Local energies for the four-state quantum Potts model on a triangle with a tail

The bonds ⟨ij⟩ are 1–2, 1–3, 2–3, 3–4. Each site has one of four colours. A bond with equal colours has energy J, and each change of one site's colour has amplitude −h. Enclose the lowest eigenvalue E₀ for
  (a) J = 6 on 1–2, 3–4 and −2 elsewhere; h = 3 on sites 1, 2 and 2 elsewhere
  (b) J = 3; h = 2

Bounds are rounded outwards (lower ones down, upper ones up). Percentages come from the rounded numbers as printed.

(a) No off-diagonal element is positive, so by Perron–Frobenius some ground state is nonnegative and has every symmetry. Up to the site permutation (1 2), and renaming the colours, the amplitudes (with their weights) are ψ₁ on AAAA (4), ψ₂ on AAAB (12), ψ₃ on AABA (12), ψ₄ on AABB (12), ψ₅ on AABC (24), ψ₆ on ABAA (24), ψ₇ on ABAB (24), ψ₈ on ABAC (48), ψ₉ on ABCA (48), ψ₁₀ on ABCC (24), ψ₁₁ on ABCD (24). The weight w counts the configurations that share an amplitude. H is symmetric for the squared norm Σ wψ², and ⟨H⟩ = Σ wψ(Hψ)/Σ wψ². On the amplitudes, H acts as
  (Hψ)₁ = 8ψ₁ − 6ψ₂ − 6ψ₃ − 18ψ₆
  (Hψ)₂ = −2ψ₁ − 2ψ₂ − 2ψ₄ − 4ψ₅ − 6ψ₇ − 12ψ₈
  (Hψ)₃ = −2ψ₁ + 2ψ₃ − 2ψ₄ − 4ψ₅ − 6ψ₇ − 12ψ₉
  (Hψ)₄ = −2ψ₂ − 2ψ₃ + 12ψ₄ − 8ψ₅ − 6ψ₆ − 12ψ₁₀
  (Hψ)₅ = −2ψ₂ − 2ψ₃ − 4ψ₄ + 2ψ₅ − 6ψ₈ − 6ψ₉ − 6ψ₁₁
  (Hψ)₆ = −3ψ₁ − 3ψ₄ − 2ψ₆ − 4ψ₇ − 4ψ₈ − 4ψ₉ − 6ψ₁₀
  (Hψ)₇ = −3ψ₂ − 3ψ₃ − 4ψ₆ − 2ψ₇ − 10ψ₈ − 10ψ₉
  (Hψ)₈ = −3ψ₂ − 3ψ₅ − 2ψ₆ − 5ψ₇ − 9ψ₈ − 3ψ₉ − 2ψ₁₀ − 5ψ₁₁
  (Hψ)₉ = −3ψ₃ − 3ψ₅ − 2ψ₆ − 5ψ₇ − 3ψ₈ − 7ψ₉ − 2ψ₁₀ − 5ψ₁₁
  (Hψ)₁₀ = −6ψ₄ − 6ψ₆ − 4ψ₈ − 4ψ₉ − 4ψ₁₁
  (Hψ)₁₁ = −6ψ₅ − 10ψ₈ − 10ψ₉ − 4ψ₁₀
The row sums are −22, −28, −24, −18, −24, −26, −32, −32, −30, −24, −30, so E₀ ≥ −32 (Gershgorin).

For any positive ψ, the lowest level is a weighted average of the entry-by-entry ratios Hψ/ψ, as the overlap of ψ with that nonnegative ground state shows. So the least ratio is a lower bound (Barta), while ⟨H⟩ is an upper bound. ψ = (4, 5, 4, 3, 4, 4, 6, 6, 5, 4, 5) gives Hψ = (−94, −148, −118, −86, −118, −121, −165, −167, −148, −106, −150), with ratios of about −23.5, −29.6, −29.5, −28.67, −29.5, −30.25, −27.5, −27.83, −29.6, −26.5, −30. The least gives E₀ ≥ −121/4 = −30.25, and ⟨H⟩ = (−1504 − 8880 − 5664 − 3096 − 11328 − 11616 − 23760 − 48096 − 35520 − 10176 − 18000)/(64 + 300 + 192 + 108 + 384 + 384 + 864 + 1728 + 1200 + 384 + 600) ≤ −28.6146.

ψ = (10, 13, 11, 8, 11, 11, 15, 15, 14, 10, 14) gives Hψ = (−262, −376, −316, −226, −316, −312, −436, −436, −396, −286, −396), with ratios of about −26.2, −28.92, −28.73, −28.25, −28.73, −28.36, −29.07, −29.07, −28.29, −28.6, −28.29. The least gives E₀ ≥ −436/15 ≥ −29.0667, and ⟨H⟩ = (−10480 − 58656 − 41712 − 21696 − 83424 − 82368 − 156960 − 313920 − 266112 − 68640 − 133056)/(400 + 2028 + 1452 + 768 + 2904 + 2904 + 5400 + 10800 + 9408 + 2400 + 4704) ≤ −28.6560.

Hence −29.0667 ≤ E₀ ≤ −28.6560, a gap of 1.5% of the trial energy's depth below the best unsymmetrized configuration (at −2). Numerically (uncertified) E₀ ≈ −28.6631, so the lower bound has 98% of the slack.

(b) Now
  (Hψ)₁ = 12ψ₁ − 6ψ₂ − 6ψ₃ − 12ψ₆
  (Hψ)₂ = −2ψ₁ + 5ψ₂ − 2ψ₄ − 4ψ₅ − 4ψ₇ − 8ψ₈
  (Hψ)₃ = −2ψ₁ − ψ₃ − 2ψ₄ − 4ψ₅ − 4ψ₇ − 8ψ₉
  (Hψ)₄ = −2ψ₂ − 2ψ₃ + 6ψ₄ − 8ψ₅ − 4ψ₆ − 8ψ₁₀
  (Hψ)₅ = −2ψ₂ − 2ψ₃ − 4ψ₄ − ψ₅ − 4ψ₈ − 4ψ₉ − 4ψ₁₁
  (Hψ)₆ = −2ψ₁ − 2ψ₄ + 2ψ₆ − 4ψ₇ − 4ψ₈ − 4ψ₉ − 4ψ₁₀
  (Hψ)₇ = −2ψ₂ − 2ψ₃ − 4ψ₆ + 3ψ₇ − 8ψ₈ − 8ψ₉
  (Hψ)₈ = −2ψ₂ − 2ψ₅ − 2ψ₆ − 4ψ₇ − 3ψ₈ − 2ψ₉ − 2ψ₁₀ − 4ψ₁₁
  (Hψ)₉ = −2ψ₃ − 2ψ₅ − 2ψ₆ − 4ψ₇ − 2ψ₈ − 6ψ₉ − 2ψ₁₀ − 4ψ₁₁
  (Hψ)₁₀ = −4ψ₄ − 4ψ₆ − 4ψ₈ − 4ψ₉ − ψ₁₀ − 4ψ₁₁
  (Hψ)₁₁ = −4ψ₅ − 8ψ₈ − 8ψ₉ − 4ψ₁₀
The row sums are −12, −15, −21, −18, −21, −18, −21, −21, −24, −21, −24, so E₀ ≥ −24.

ψ = (4, 4, 5, 5, 5, 5, 5, 5, 6, 6, 6) gives Hψ = (−66, −78, −111, −96, −111, −96, −111, −111, −132, −114, −132), with ratios −16.5, −19.5, −22.2, −19.2, −22.2, −19.2, −22.2, −22.2, −22, −19, −22. The least gives E₀ ≥ −111/5 = −22.2, and ⟨H⟩ = (−1056 − 3744 − 6660 − 5760 − 13320 − 11520 − 13320 − 26640 − 38016 − 16416 − 19008)/(64 + 192 + 300 + 300 + 600 + 600 + 600 + 1200 + 1728 + 864 + 864) ≤ −21.2609.

ψ = (10, 12, 16, 14, 16, 14, 16, 16, 19, 16, 19) gives Hψ = (−216, −244, −344, −284, −344, −288, −344, −342, −410, −344, −408), with ratios of about −21.6, −20.33, −21.5, −20.29, −21.5, −20.57, −21.5, −21.375, −21.58, −21.5, −21.47. The least gives E₀ ≥ −108/5 = −21.6, and ⟨H⟩ = (−8640 − 35136 − 66048 − 47712 − 132096 − 96768 − 132096 − 262656 − 373920 − 132096 − 186048)/(400 + 1728 + 3072 + 2352 + 6144 + 4704 + 6144 + 12288 + 17328 + 6144 + 8664) ≤ −21.3608.

Hence −21.6 ≤ E₀ ≤ −21.3608, a gap of 1.1% of the trial energy's depth below the best unsymmetrized configuration (at 0). Numerically E₀ ≈ −21.3666, so the lower bound has 98% of the slack.